Particular solutions in a convex pentagon

The vertices are A(0, 0), B(5, 0), C(5, 2), D(2, 2) and E(0, 1), anticlockwise. Enclose the lowest eigenvalues of the continuum −∇² with hard walls.

Bounds are rounded outwards (lower ones down, upper ones up), and the relative error ε is rounded up.

In polar coordinates about a corner, with θ = 0 on the next side and continuous across the polygon, write [ν] = J_ν(1.75r) sin νθ. If ν is a multiple of 180°/angle, this vanishes on both adjacent sides. The sum u of the terms below solves −∇²u = 1.75²u exactly, and is fitted to be small on the walls. Every fit starts from an accurate finite-element estimate of the level.

corner | angle | terms | r, θ at (3, 1) | value there
A | 90° | 1.38[2] + 1.4[4] − 1.86[6] | 3.162, 18.4° | 0.0940
B | 90° | 2.65[2] − 1.72[4] | 2.236, 63.4° | 1.2585
C | 90° | 1.11[2] − 0.7[4] | 2.236, 26.6° | 0.1616
D | 153.43° | 1[1.173] + 0.46[2.346] − 1.05[3.519] − 0.59[4.693] + 1.87[5.866] | 1.414, 108.4° | 0.1940
E | 116.57° | −0.06[1.544] + 1.77[3.088] − 0.46[4.633] | 3.000, 90.0° | −0.7103

side | u at its midpoint, corner by corner | proved bound on its size along the side
AB | −0.2770 + 0.5585 − 0.2797 = 0.0018 | 0.0086
BC | −0.5673 + 0.1109 + 0.4570 = 0.0006 | 0.0049
CD | −0.1937 + 0.3480 − 0.1581 = −0.0038 | 0.0097
DE | 0.4760 − 0.3577 − 0.1290 = −0.0107 | 0.011
EA | −0.1142 + 0.2801 − 0.1652 = 0.0007 | 0.0033

On the disc of radius 1 about (3, 1), the angular mean of u is 0.998 J₀(1.75r), whose square integrates to 0.998²π×1²(J₀² + J₁²), with J₀ = 0.369 and J₁ = 0.580 at the rim. So ‖u‖ ≥ 1.21. Then ε = (wall maximum)√area/‖u‖ ≤ 0.011√9/1.21 ≤ 0.028, and Moler–Payne puts a level between 1.75²/(1 ± ε), in [2.97, 3.16]. It is λ₁, since finite elements prove λ₂ ≥ 4.65. Longer sums, with the wavenumber refitted, give:

terms | relative error ε | lower | upper | time
16 | 0.028 | 2.97 | 3.15 | 0.2 s
24 | 0.00013 | 3.06031 | 3.06112 | 0.2 s
32 | 1.5×10⁻⁵ | 3.060670 | 3.060762 | 0.3 s
40 | 3.8×10⁻⁶ | 3.060704 | 3.060728 | 0.3 s
48 | 1.7×10⁻⁵ | 3.06066 | 3.06077 | 0.5 s

With one corner left out and all 32 terms placed at the others, ε is 0.033 without D (ν = 1.173), 0.0028 without E (ν = 1.544), 1.4×10⁻⁵ without B (ν = 2), 1.0×10⁻⁵ without C (ν = 2) and 7.2×10⁻⁶ without A (ν = 2).

Higher levels are enclosed in the same way, and numbered by finite-element bounds on their neighbours.

level | the one before ≤ | the next ≥ | ε, 48 terms | enclosure
2 | 3.07 | 6.88 | 6.3×10⁻⁶ | 4.697689 to 4.697750
3 | 4.70 | 9.59 | 2.5×10⁻⁵ | 6.96783 to 6.96819
4 | 6.97 | 10.4 | 9.1×10⁻⁵ | 9.7464 to 9.7483